Choosing moments to bound the energy of a C₁₂H₈ hydrocarbon with one square, one pentagon and one heptagon in the Hubbard model

The molecule is C₁₂H₈, with the SMILES C1=CC=C2C3=CC=CC3=C2C=C1. Its 12 carbons, numbered in that order, have one π orbital each, and the 14 bonds are 1–2–…–12, 1–12, 4–10 and 5–9. The Hamiltonian is H = −t Σ hᵢⱼ + U Σ nᵢ↑nᵢ↓, where hᵢⱼ = Σσ (c†ᵢσ cⱼσ + h.c.) hops along a bond. Here t = 1 and U = 4, so energies are in units of t.

E₀ is the lowest energy of this finite lattice model with 12 π electrons. Which of nine families of constraints raise a lower bound on it most cheaply?

Bounds are rounded outwards (lower ones down, upper ones up), and in the table of candidates, shares between 1.5% and 2% are rounded down. Unless stated otherwise, gaps and percentages come from the printed numbers.

The Hückel levels are −2.540, −1.813, −1.335, −1.324, −0.715, −0.375, 0.339, 0.584, 1.261, 1.639, 1.828 and 2.450, so 12 free electrons close a shell below a gap of 0.714, at a total of −16.20. With the interaction, the best determinant found, which breaks spin symmetry with |n↑ − n↓| up to 0.77, gives E₀ ≤ −5.743, and a Lanczos vector of spin 0 over 853,776 determinants gives E₀ ≤ −7.315. Their difference, 1.572, serves as the correlation energy.

A ground state makes the matrix ⟨A†B⟩ positive semidefinite for A, B in any list of operators, and has ⟨A†(Σnᵢ − 12)⟩ = 0, so the least ⟨H⟩ under these conditions is a lower bound. The first list has 1, cᵢσ, nᵢ, nᵢ↑nᵢ↓, cᵢ↑cᵢ↓, the spins Sᵢ and their adjoints. Averaging over spin rotations and the symmetry (2↔12, 3↔11, 4↔10, 5↔9, 6↔8) leaves 261 unknown moments, and the bound is −15.979. No state has the optimal moments found. They make atom 2 empty, single and double with probabilities p₀ = 0.000, p₁ = 1.000 and p₂ = 0.000, for which Cauchy–Schwarz limits √(⟨h₁₂⟩² + ⟨h₂₃⟩²) to √(8p₁)(√p₀ + √p₂) = 0.00, yet they have √(1.250² + 1.313²) = 1.81.

At atom 4 the equations of motion are
  [c₄↑, H] = −c₃↑ − c₅↑ − c₁₀↑ + 4n₄↓c₄↑,
  [n₄↓c₄↑, H] = 4n₄↓c₄↑ − (n₄↓c₃↑ − S⁻₄c₃↓ + c†₃↓c₄↑c₄↓) − (n₄↓c₅↑ − S⁻₄c₅↓ + c†₅↓c₄↑c₄↓) − (n₄↓c₁₀↑ − S⁻₄c₁₀↓ + c†₁₀↓c₄↑c₄↓).
They suggest some of these nine candidates, each taken together with adjoints, spin-rotated images and i ↔ j:
- Hubbard operators: nᵢ↓cᵢ↑ on the 12 atoms
- bond hops: c†ᵢσ cⱼσ′ on the 14 bonds
- spin-dressed electrons: Sᶻᵢcⱼ↑ + S⁻ᵢcⱼ↓ on the 14 bonds
- charge-dressed electrons: nᵢcⱼ↑ on the 14 bonds
- spin-3/2 operators: S⁺ᵢcⱼ↓ on the 14 bonds
- spin twists: Sᵢ×Sⱼ on the 14 bonds
- distant spin dressings: Sᶻᵢcₖ↑ + S⁻ᵢcₖ↓ on the 18 pairs i, k two bonds apart
- distant pairs: cᵢσ cₖσ′ on the 18 pairs i, k two bonds apart
- three-site density matrices: ρ ⪰ 0 on the 20 connected triples

Each round tries every candidate left. The table gives the share of the remaining gap that it closes, and in brackets the moments that it adds. Of those that close at least 2% and a third of the round's largest share, the best per added moment is kept. A row ends when its family is kept. Nothing tried in round 4 reaches 2%, so we stop there. Figures for sets whose bounds aren't printed use unrounded values.

candidate | round 1 | round 2 | round 3 | round 4
Hubbard operators | 82% (103)
bond hops | 71% (413) | 0% (399) | 5% (368) | 0.3% (323)
spin-dressed electrons | 0% (341) | 47% (459)
charge-dressed electrons | 56% (340) | 12% (458) | 1% (749) | 1.7% (1087)
spin-3/2 operators | 0% (235) | 0% (219) | 8% (144) | <0.1% (108)
spin twists | 0% (49) | 0% (49) | 7% (49) | 1% (49)
distant spin dressings | 0% (503) | 25% (643) | 33% (1028)
distant pairs | 2% (272) | 0% (254) | 7% (254) | 0% (233)
three-site density matrices | 66% (746) | 15% (696) | 10% (583) | 1% (543)

round | added | moments | largest block | seconds for the kept set | E₀ ≥ | gap/correlation energy
1 | Hubbard operators | 364 | 14 | 0.2 | −8.891 | 100%
2 | spin-dressed electrons | 823 | 28 | 1.1 | −8.146 | 53%
3 | distant spin dressings | 1851 | 46 | 7.7 | −7.868 | 35%

The spin-dressed electrons work together with the Hubbard operators: they raise the bound by under 0.001 in round 1, but by 0.745 in round 2. Once the Hubbard operators are in, the gain from bond hops falls from 6.132 to under 0.001. Leaving one family out of the final set multiplies its gap by 16 (Hubbard operators), 2.1 (spin-dressed electrons) and 1.50 (distant spin dressings).

Here are some uncertified moments of the optima found, beside the symmetry-averaged trial state's. Spin correlations are left out where the energy needn't fix them yet.

moment | round 1 | round 2 | round 3 | trial state
⟨n₁⟩ | 1.000 | 0.997 | 0.999 | 1.000
⟨n₂⟩ | 1.000 | 0.993 | 0.997 | 0.989
⟨n₃⟩ | 1.000 | 0.998 | 0.999 | 0.999
⟨n₄⟩ | 0.995 | 0.988 | 0.991 | 0.977
⟨n₅⟩ | 1.004 | 1.013 | 1.009 | 1.023
⟨n₁↑n₁↓⟩ | 0.089 | 0.095 | 0.097 | 0.101
⟨n₂↑n₂↓⟩ | 0.090 | 0.093 | 0.097 | 0.099
⟨n₃↑n₃↓⟩ | 0.088 | 0.095 | 0.099 | 0.102
⟨n₄↑n₄↓⟩ | 0.094 | 0.104 | 0.112 | 0.115
⟨n₅↑n₅↓⟩ | 0.098 | 0.115 | 0.117 | 0.136
⟨h₁₂⟩ | 1.032 | 1.005 | 0.992 | 0.963
⟨h₂₃⟩ | 1.043 | 1.020 | 1.006 | 1.014
⟨h₃₄⟩ | 0.989 | 0.972 | 0.977 | 0.902
⟨h₄₅⟩ | 0.775 | 0.807 | 0.822 | 0.787
⟨h₄,₁₀⟩ | 0.768 | 0.731 | 0.709 | 0.785
⟨S₁·S₂⟩ | – | −0.372 | −0.341 | −0.302
⟨S₂·S₃⟩ | – | −0.378 | −0.342 | −0.329
⟨S₃·S₄⟩ | – | −0.342 | −0.310 | −0.251
⟨S₄·S₅⟩ | – | −0.275 | −0.206 | −0.163

The mean occupations per one-electron orbital, each rounded on its own, are:

level | round 1 | round 2 | round 3 | trial state
−2.540 | 1.929 | 1.893 | 1.869 | 1.870
−1.813 | 1.875 | 1.839 | 1.827 | 1.814
−1.335 | 1.804 | 1.793 | 1.794 | 1.759
−1.324 | 1.793 | 1.786 | 1.789 | 1.759
−0.715 | 1.548 | 1.597 | 1.607 | 1.558
−0.375 | 1.318 | 1.396 | 1.386 | 1.484
0.339 | 0.683 | 0.591 | 0.608 | 0.505
0.584 | 0.504 | 0.426 | 0.402 | 0.472
1.261 | 0.213 | 0.223 | 0.218 | 0.249
1.639 | 0.137 | 0.188 | 0.198 | 0.212
1.828 | 0.125 | 0.153 | 0.172 | 0.184
2.450 | 0.073 | 0.114 | 0.130 | 0.133

With the multipliers checked in interval arithmetic, the families kept give −7.868 ≤ E₀ ≤ −7.315. For other values of U, here is the bracket with the first list and Hubbard operators, and the share of it that one more family closes.

U | 1 | 2 | 8 | 16
E₀ ≤ | −13.354 | −10.893 | −4.179 | −2.192
E₀ ≥ | −13.569 | −11.611 | −5.829 | −3.304
bond hops | 0% | 0% | 0% | 0%
spin-dressed electrons | 49% | 50% | 53% | 59%
charge-dressed electrons | 14% | 11% | 14% | 14%
spin-3/2 operators | 0% | 0% | 0% | 0%
spin twists | 0% | 0% | 0% | 0%
distant spin dressings | 40% | 33% | 20% | 12%
distant pairs | 0% | 0% | 0% | 0%
three-site density matrices | 9% | 11% | 24% | 33%